Two-sided bounds on the π ionization energies of 1,3,4-oxadiazole

1,3,4-Oxadiazole, C₂H₂N₂O, is the planar ring O–CH–N–N–CH, numbered 1 to 5 in that order. The ring atoms lie on a circle in the yz plane, with z pointing from its centre to O1 and numbers increasing from +z towards +y, and outside bonds are radial. Its bonds, and their symmetric copies, are O1–C2 = 1.34, C2–N3 = 1.30, N3–N4 = 1.38 and C–H = 1.09 Å. Ĥ is the Coulomb Hamiltonian of 6 π electrons (30 more are frozen) in 5 orbitals: π₁² π₂² π₃² of Hartree–Fock (RHF) in cc-pVDZ, and the 2 virtual π combinations closest to the STO-3G space. Its rounded integrals define a finite-basis problem, not the continuum one. Energies are in eV, with totals counted from E(RHF) = −260.625 Eh. The Fock levels are π₁ −18.90 (54% on O1), π₂ −13.17 (33% each on N3 and N4), π₃ −10.64 (31% each on C2 and C5), π₄ 5.99 (33% each on C2 and C5) and π₅ 7.65 (31% each on N3 and N4). Percentages are uncertified weights of orbitals on atoms and, below, of vectors in excitations i → a of the RHF determinant (only the largest are listed).

ψ is the lowest of 28 ¹A₁ states (in C₂v). Bound the vertical ionization energies I₁ ≤ I₂ ≤ …, counted within each symmetry, to ²A₂ and ²B₁ states of C₂H₂N₂O⁺ in the same orbitals, with trial spaces of up to n + 1 holes and n particles (1h, 2h1p, …) and sharp floors under higher levels. Bounds are rounded outwards. Widths are taken from the printed bounds; other table entries, intermediate steps and diagnostics use unrounded values.

As exceptions, the intervals for I + ε and comparisons between bounds come from the printed numbers. In the tables, the Ritz value θ₁ is an upper bound, and so is rounded up.

A converged Temple bound fixes ψ's energy at −1.5638. Counted from there, Ritz values θ_j are upper bounds on I_j. Let W be the Gram matrix of their residuals, with W₁₁ = σ₁². Let β_m be level m + 1, rounded down after an untimed diagonalization and proved by a Cholesky factorization, so that I_(m+1) ≥ β_m. If θ_m < β_m, the eigenvalues of the m×m matrix θ_j δ_jk − W_jk/√((β_m − θ_j)(β_m − θ_k)) are lower bounds on I₁ to I_m (Lehmann; Temple for m = 1).

²A₂ has 36 states, beginning with 92% π₃ hole, 58% π₃² → π₅, 61% π₂ π₃ → π₄ and 39% π₂ π₃ → π₄, and β₁ = 18.64, β₂ = 21.00 and β₃ = 23.98. The bare π₃ hole has θ = 10.642 + 1.564, and 25% of its variance is from 2h1p terms; its largest part is 17% π₂ π₃² → π₄ π₅. At 3h2p, θ₁ = 10.983, θ₂ = 18.876, W₁₁ = 1.852, W₂₂ = 7.081 and |W₁₂| = 1.363. Temple gives I₁ ≥ 10.983 − 1.852/(18.64 − 10.983) ≈ 10.74. For m = 2 the diagonal is 10.983 − 1.852/10.017 = 10.80 and 18.876 − 7.081/2.124 = 15.54, and the coupling 1.363/√(10.017×2.124) = 0.295, so I₁ ≥ 10.77 and I₂ ≥ 15.56.
space | size | ms | θ₁ | σ₁ | I₁ ≥ (m = 1) | I₁ ≥ (m = 2) | I₁ ≥ (m = 3) | I₂ without β₁
1h | 1 | 0.4 | 12.21 | 5.07 | 8.20 | – | – | –
2h1p | 10 | 0.6 | 11.76 | 4.54 | 8.76 | −0.14 | 5.89 | [11.08, 20.03]
3h2p | 26 | 0.7 | 10.99 | 1.36 | 10.74 | 10.77 | 10.73 | [16.61, 18.88]
4h3p | 35 | 0.7 | 10.936 | 0.565 | 10.893 | 10.903 | 10.910 | [18.616, 18.651]
At 4h3p, m = 3 is 1.7 times as tight as Temple. At 2h1p, m = 2 is 4.0 times looser than Temple.

²B₁ has 39 states, beginning with 87% π₂ hole, 53% π₁ hole, 58% π₃² → π₄ and 43% π₂ π₃ → π₅, and β₁ = 16.71, β₂ = 18.89 and β₃ = 22.32. The bare π₂ hole has θ = 13.171 + 1.564, and 41% of its variance is from 2h1p terms; its largest part is 18% π₁ π₂ → π₄. At 2h1p, Temple gives I₁ ≥ 13.685 − 5.154²/(16.71 − 13.685) ≈ 4.90.
space | size | ms | θ₁ | σ₁ | I₁ ≥ (m = 1) | I₁ ≥ (m = 2) | I₁ ≥ (m = 3) | I₂ without β₁
1h | 2 | 0.6 | 14.74 | 6.42 | −6.15 | – | – | ≤ 20.47
2h1p | 11 | 0.6 | 13.69 | 5.15 | 4.90 | −15.50 | 9.34 | [10.37, 18.16]
3h2p | 28 | 0.9 | 12.61 | 1.92 | 11.70 | 11.93 | 12.19 | [16.01, 16.86]
4h3p | 37 | 0.8 | 12.53 | 1.03 | 12.27 | 12.35 | 12.41 | [16.48, 16.76]
At 4h3p, m = 3 is 2.2 times as tight as Temple. At 2h1p, m = 2 is 3.3 times looser than Temple.

The best bounds, including those from β, compare with Koopmans' theorem (ε is the Fock level, as rounded) as follows, for the distinct tabulated levels enclosed to within 2 eV:
state | largest part | I | width/I | Koopmans' −ε | I + ε
1 ²A₂ | 92% π₃ hole | [10.910, 10.936] | 0.24% | 10.64 | [0.270, 0.296]
1 ²B₁ | 87% π₂ hole | [12.41, 12.53] | 0.96% | 13.17 | [−0.76, −0.64]
2 ²B₁ | 53% π₁ hole | [16.71, 16.76] | 0.30% | 18.90 | [−2.19, −2.14]
2 ²A₂ | 58% π₃² → π₅ | [18.64, 18.651] | 0.059% | – | –